Density-matrix bounds for H₂SiAlH as it twists about Al–Si, (6e, 7o)

The model geometry is Cs, with these bond lengths in Å: Al–Si 2.27; Al–H1 1.60; Si–H2, Si–H3 1.63. Angles: H2–Si–Al 56°, H1–Al–Si 156°. Dihedral: H2–Si–Al–H1 −50°. From there the two halves turn rigidly about Al–Si, until the dihedral H1–Al–Si–H2 is θ = 0°, 30°, 60°, 90°, 120°, 150° and 180°. At each point H is the Coulomb Hamiltonian of 6 electrons in the 7 natural orbitals of a singlet CASSCF/cc-pVDZ solution, with 12 inner orbitals kept full. This finite model is defined by its integrals in double precision, and its lower bounds say nothing about the continuum.

Orbitals at 60° (main atomic weights):
1: σ(Al–Si, Si–H2); Si 3p 29%, H2 1s 23%, H3 1s 19%
2: mixed; Si 3p 41%, H2 1s 26%, Al 3p 21%
3: nonbonding; Si 3p 45%, Si 3s 34%
4: mixed; Si 3p 43%, Al 3p 20%
5: σ*(Si–H); Si 3p 54%, Al 3p 16%, non-valence 11%
6: σ*(Al–Si, Si–H2); Si 3p 46%, Al 3s 11%, non-valence 18%
7: nonbonding; Al 3p 42%, H2 1s 21%, non-valence 27%

E(θ) is H's lowest singlet eigenvalue, in millihartree (mEh) from −532.497 hartree. The correlation energy will mean its depth below the restricted Hartree–Fock solution of H that is reached from Φ, the closed-shell determinant of these orbitals with most weight in that state. How do the lower bounds hold up along this path, and do MP2 or coupled cluster fall below them?

Energy bounds are rounded outwards (lower ones down, upper ones up), and MP2, CCSD and CCSD(T) energies towards E. The bounds' gaps, and the percentages that follow, come from the printed numbers.

⟨H⟩ is linear in the one- and two-electron density matrices (the moments), so its minimum under conditions that every state obeys is a lower bound, here certified in interval arithmetic. The minimizing moments are called the optimum. With annihilators a, occupations n = a†a and their total N, ⟨B†B⟩ ≥ 0 for any linear combination B of monomials aa (D), a†a† (Q) or a†a (G). For aaa (T1) or a†aa (T2), the three-electron terms cancel in ⟨B†B + BB†⟩ ≥ 0. The moments are spin-invariant, and obey the sum rules ⟨X(N − 6)⟩ = ⟨XS_z⟩ = 0 for X = 1 or a†a.

Full CI gives the trial state Ψ, which is numerically exact, so the gaps below are the lower bounds' own slack.
θ | natural occupations | weight of Φ | correlation energy | E ≤
0° | 1.98 1.95 1.93 0.06 0.03 0.02 0.02 | 0.93 | 59.7 | −70.701
30° | 1.97 1.95 1.93 0.05 0.03 0.03 0.02 | 0.93 | 60.3 | −66.206
60° | 1.97 1.96 1.94 0.05 0.03 0.03 0.02 | 0.93 | 61.0 | −61.375
90° | 1.97 1.96 1.94 0.04 0.04 0.03 0.02 | 0.93 | 61.3 | −57.190
120° | 1.97 1.96 1.94 0.04 0.04 0.03 0.02 | 0.93 | 61.3 | −54.810
150° | 1.97 1.96 1.94 0.04 0.04 0.03 0.02 | 0.94 | 60.9 | −55.073
180° | 1.98 1.96 1.94 0.04 0.04 0.03 0.02 | 0.94 | 60.3 | −57.837

Lower bounds, with each gap as a share of the correlation energy:
θ | DQ | DQG | DQG+T1 | DQG+T1+T2
0° | −259.7 (317%) | −84.02 (22%) | −74.18 (5.8%) | −71.027 (0.55%)
30° | −277 (350%) | −79.21 (22%) | −69.49 (5.4%) | −66.534 (0.54%)
60° | −286 (368%) | −74.39 (21%) | −64.56 (5.2%) | −61.711 (0.55%)
90° | −290 (380%) | −70.47 (22%) | −60.37 (5.2%) | −57.537 (0.57%)
120° | −292 (387%) | −68.28 (22%) | −58.07 (5.3%) | −55.165 (0.58%)
150° | −290 (386%) | −68.57 (22%) | −58.41 (5.5%) | −55.429 (0.58%)
180° | −283 (373%) | −71.18 (22%) | −61.23 (5.6%) | −58.187 (0.58%)
mean seconds | 0.1 | 0.2 | 0.5 | 4.3

Next is the DQG optimum, uncertified. An eigenvalue is the least value of a condition's mean square over B with coefficients of norm 1 (– if above −10⁻⁵).
θ | DQG gap | largest difference from Ψ's occupations | T1 eigenvalue | T2 eigenvalue | gap closed by T1
0° | 13.319 | 0.014 | −0.016 | −0.023 | 74%
30° | 13.004 | 0.015 | −0.015 | −0.022 | 75%
60° | 13.015 | 0.016 | −0.015 | −0.021 | 76%
90° | 13.28 | 0.016 | −0.015 | −0.021 | 76%
120° | 13.47 | 0.017 | −0.015 | −0.021 | 76%
150° | 13.497 | 0.017 | −0.015 | −0.021 | 75%
180° | 13.343 | 0.017 | −0.015 | −0.020 | 75%

At 60°, Ψ has the leading weights |2220000⟩ 0.934, |2202000⟩ 0.0086, |2200200⟩ 0.0050 (digits are occupations of that point's natural orbitals, in order). The DQG optimum violates T1, for example on orbitals 1 [σ(Al–Si, Si–H2)], 2 [mixed], 5 [σ*(Si–H)], 6 [σ*(Al–Si, Si–H2)] and 7 [nonbonding]. Take B₁ = a₅↑a₂↑a₁↑, B₂ = a₆↑a₂↑a₁↑ and B₃ = a₇↑a₂↑a₁↑ (braces are anticommutators).
rounded mean of | Ψ | DQG
{B₁†, B₁} = n₁↑n₂↑n₅↑ + (1−n₁↑)(1−n₂↑)(1−n₅↑) = 1 − n₁↑ − n₂↑ − n₅↑ + n₁↑n₂↑ + n₁↑n₅↑ + n₂↑n₅↑ | 0.0080 | 0.0096
{B₂†, B₂} = n₁↑n₂↑n₆↑ + (1−n₁↑)(1−n₂↑)(1−n₆↑) | 0.0064 | 0.0070
{B₃†, B₃} = n₁↑n₂↑n₇↑ + (1−n₁↑)(1−n₂↑)(1−n₇↑) | 0.0028 | 0.0012
{B₁†, B₂} = [n₁↑n₂↑ − (1−n₁↑)(1−n₂↑)]a†₅↑a₆↑ = −(1 − n₁↑ − n₂↑)a†₅↑a₆↑ | −0.0020 | −0.0062
{B₁†, B₃} = [n₁↑n₂↑ − (1−n₁↑)(1−n₂↑)]a†₅↑a₇↑ = −(1 − n₁↑ − n₂↑)a†₅↑a₇↑ | −0.0025 | −0.0036
{B₂†, B₃} = [n₁↑n₂↑ − (1−n₁↑)(1−n₂↑)]a†₆↑a₇↑ = −(1 − n₁↑ − n₂↑)a†₆↑a₇↑ | −0.0014 | −0.0042
For B = B₁ + B₂ + B₃, the last column gives ⟨B†B + BB†⟩ = 0.0096 + 0.0070 + 0.0012 − 2×0.0062 − 2×0.0036 − 2×0.0042 = −0.0102, against 0.0054 in Ψ. Alone, this 3×3 block gives E ≥ −74.03, closing 2.8% of the gap.

That optimum also violates T2, for example on orbitals 3 [nonbonding], 4 [mixed], 5 [σ*(Si–H)] and 6 [σ*(Al–Si, Si–H2)]. Take B₁ = a†₅↓a₆↑a₃↑, B₂ = a†₆↓a₅↑a₃↑ and B₃ = a†₄↓a₄↑a₃↑.
rounded mean of | Ψ | DQG
{B₁†, B₁} = n₃↑(1−n₅↓)n₆↑ + (1−n₃↑)n₅↓(1−n₆↑) = n₅↓ − n₃↑n₅↓ + n₃↑n₆↑ − n₅↓n₆↑ | 0.0127 | 0.0171
{B₂†, B₂} = n₃↑n₅↑(1−n₆↓) + (1−n₃↑)(1−n₅↑)n₆↓ | 0.0119 | 0.0131
{B₃†, B₃} = n₃↑n₄↑(1−n₄↓) + (1−n₃↑)(1−n₄↑)n₄↓ | 0.0039 | 0.0012
{B₁†, B₂} = −[n₃↑ + (1−n₃↑)]a†₆↑a†₆↓a₅↓a₅↑ = −a†₆↑a†₆↓a₅↓a₅↑ | −0.0082 | −0.0116
{B₁†, B₃} = [n₃↑ + (1−n₃↑)]a†₄↓a†₆↑a₅↓a₄↑ = a†₄↓a†₆↑a₅↓a₄↑ | −0.0008 | −0.0023
{B₂†, B₃} = [n₃↑ + (1−n₃↑)]a†₄↓a†₅↑a₆↓a₄↑ = a†₄↓a†₅↑a₆↓a₄↑ | −0.0008 | −0.0023
For B = B₁ + B₂ + 2B₃, the last column gives ⟨B†B + BB†⟩ = 0.0171 + 0.0131 + 4×0.0012 − 2×0.0116 − 4×0.0023 − 4×0.0023 = −0.0066, against 0.0174 in Ψ. Alone, this 3×3 block gains next to nothing.

At 120°, Ψ has the leading weights |2220000⟩ 0.935, |2200020⟩ 0.0071, |2200200⟩ 0.0065. The DQG optimum violates T2, for example on orbitals 2, 4 [mixed], 5 [σ*(Al–Si)], 6 [σ*(Si–H2)] and 7 [mixed]. Take B₁ = a†₆↓a₅↑a₂↑, B₂ = a†₅↓a₆↑a₂↑, B₃ = a†₅↓a₄↑a₂↑ and B₄ = a†₆↓a₇↑a₂↑.
rounded mean of | Ψ | DQG
{B₁†, B₁} = n₂↑n₅↑(1−n₆↓) + (1−n₂↑)(1−n₅↑)n₆↓ = n₆↓ + n₂↑n₅↑ − n₂↑n₆↓ − n₅↑n₆↓ | 0.0150 | 0.0179
{B₂†, B₂} = n₂↑(1−n₅↓)n₆↑ + (1−n₂↑)n₅↓(1−n₆↑) | 0.0159 | 0.0154
{B₃†, B₃} = n₂↑n₄↑(1−n₅↓) + (1−n₂↑)(1−n₄↑)n₅↓ | 0.0124 | 0.0095
{B₄†, B₄} = n₂↑(1−n₆↓)n₇↑ + (1−n₂↑)n₆↓(1−n₇↑) | 0.0071 | 0.0052
{B₁†, B₂} = −[n₂↑ + (1−n₂↑)]a†₅↑a†₅↓a₆↓a₆↑ = −a†₅↑a†₅↓a₆↓a₆↑ | −0.0092 | −0.0124
{B₁†, B₃} = −[n₂↑ + (1−n₂↑)]a†₅↑a†₅↓a₆↓a₄↑ = −a†₅↑a†₅↓a₆↓a₄↑ | −0.0006 | −0.0023
{B₁†, B₄} = [n₂↑(1−n₆↓) − (1−n₂↑)n₆↓]a†₅↑a₇↑ = (n₂↑ − n₆↓)a†₅↑a₇↑ | −0.0038 | −0.0080
{B₂†, B₃} = [n₂↑(1−n₅↓) − (1−n₂↑)n₅↓]a†₆↑a₄↑ = (n₂↑ − n₅↓)a†₆↑a₄↑ | −0.0035 | −0.0057
{B₂†, B₄} = [n₂↑ + (1−n₂↑)]a†₆↑a†₆↓a₇↑a₅↓ = a†₆↑a†₆↓a₇↑a₅↓ | 0.0010 | 0.0014
{B₃†, B₄} = [n₂↑ + (1−n₂↑)]a†₄↑a†₆↓a₇↑a₅↓ = a†₄↑a†₆↓a₇↑a₅↓ | −0.0013 | −0.0027
For B = B₁ + B₂ + B₃ + B₄, the last column gives ⟨B†B + BB†⟩ = 0.0179 + 0.0154 + 0.0095 + 0.0052 − 2×0.0124 − 2×0.0023 − 2×0.0080 − 2×0.0057 + 2×0.0014 − 2×0.0027 = −0.0114, against 0.0156 in Ψ. Alone, this 4×4 block, the better of two tried, gives E ≥ −68.12, closing 1.2% of the gap.

At 150°, where the DQG gap is largest in mEh, Ψ has the leading weights |2220000⟩ 0.935, |2200200⟩ 0.0082, |2111100⟩ 0.0052. The DQG optimum violates T1, for example on orbitals 1 [σ(Al–Si, Si–H)], 2 [mixed], 6 [σ*(Si–H)] and 7 [partly outer]. Take B₁ = a₆↑a₂↑a₁↑ and B₂ = a₇↑a₂↑a₁↑.
rounded mean of | Ψ | DQG
{B₁†, B₁} = n₁↑n₂↑n₆↑ + (1−n₁↑)(1−n₂↑)(1−n₆↑) = 1 − n₁↑ − n₂↑ − n₆↑ + n₁↑n₂↑ + n₁↑n₆↑ + n₂↑n₆↑ | 0.0080 | 0.0070
{B₂†, B₂} = n₁↑n₂↑n₇↑ + (1−n₁↑)(1−n₂↑)(1−n₇↑) | 0.0027 | 0.0000
{B₁†, B₂} = [n₁↑n₂↑ − (1−n₁↑)(1−n₂↑)]a†₆↑a₇↑ = −(1 − n₁↑ − n₂↑)a†₆↑a₇↑ | 0.0028 | 0.0064
In the last column B₂ has a mean square of about zero, which by Cauchy–Schwarz leaves no room for such a cross term. For B = B₁ − B₂, ⟨B†B + BB†⟩ = 0.0070 + 0.0000 − 2×0.0064 = −0.0058, against 0.0051 in Ψ. Alone, this 2×2 block gives E ≥ −68.22, closing 2.6% of the gap.

That optimum also violates T2, for example on orbitals 2 [mixed], 3 [on Si], 4 [σ*(Al–Si, Al–H, Si–H)] and 5 [mixed]. Take B₁ = a†₂↓a₄↑a₃↑, B₂ = a†₄↓a₅↑a₄↑ and B₃ = a†₂↓a₅↑a₂↑.
rounded mean of | Ψ | DQG
{B₁†, B₁} = (1−n₂↓)n₃↑n₄↑ + n₂↓(1−n₃↑)(1−n₄↑) = n₂↓ − n₂↓n₃↑ − n₂↓n₄↑ + n₃↑n₄↑ | 0.0250 | 0.0224
{B₂†, B₂} = n₄↑(1−n₄↓)n₅↑ + (1−n₄↑)n₄↓(1−n₅↑) | 0.0088 | 0.0063
{B₃†, B₃} = n₂↑(1−n₂↓)n₅↑ + (1−n₂↑)n₂↓(1−n₅↑) | 0.0069 | 0.0038
{B₁†, B₂} = −[n₄↑ + (1−n₄↑)]a†₃↑a†₄↓a₅↑a₂↓ = −a†₃↑a†₄↓a₅↑a₂↓ | 0.0079 | 0.0097
{B₁†, B₃} = [(1−n₂↓) + n₂↓]a†₃↑a†₄↑a₅↑a₂↑ = a†₃↑a†₄↑a₅↑a₂↑ | −0.0053 | −0.0078
{B₂†, B₃} = [n₅↑ + (1−n₅↑)]a†₂↓a†₄↑a₄↓a₂↑ = a†₂↓a†₄↑a₄↓a₂↑ | −0.0023 | −0.0005
For B = 2B₁ − 2B₂ + 3B₃, the last column gives ⟨B†B + BB†⟩ = 4×0.0224 + 4×0.0063 + 9×0.0038 − 8×0.0097 − 12×0.0078 + 12×0.0005 = −0.0162, against 0.0981 in Ψ. Alone, this 3×3 block gives E ≥ −68.55, closing 0.1% of the gap.

MP2, CCSD (iterated from the CISD amplitudes) and CCSD(T) are floating-point values for the same H, on the restricted Hartree–Fock solution that Φ relaxes to.
θ | HOMO–LUMO gap (hartree) | MP2 | CCSD | CCSD(T)
0° | 0.45 | −53.9 | −69.72 | −70.38
30° | 0.46 | −50.6 | −65.25 | −65.88
60° | 0.48 | −46.5 | −60.45 | −61.04
90° | 0.48 | −42.6 | −56.29 | −56.86
120° | 0.47 | −40.3 | −53.94 | −54.49
150° | 0.48 | −40.5 | −54.20 | −54.75
180° | 0.48 | −43.0 | −56.94 | −57.52
All the values shown lie above the upper bounds, and so above E.

One point's lower bound and another's upper bound enclose E(120°) − E(0°), which the trial energies put at 15.891.
conditions | at least | at most | width over that
DQG | −68.28 − (−70.701) = 2.421 | −54.810 − (−84.02) = 29.21 | 169%
DQG+T1 | −58.07 − (−70.701) = 12.631 | −54.810 − (−74.18) = 19.37 | 42%
DQG+T1+T2 | −55.165 − (−70.701) = 15.536 | −54.810 − (−71.027) = 16.217 | 4.3%
DQG+T1 proves that 0° is the lowest of these points in this orbital space, whereas DQG cannot rule out 30°, 60° or 180°.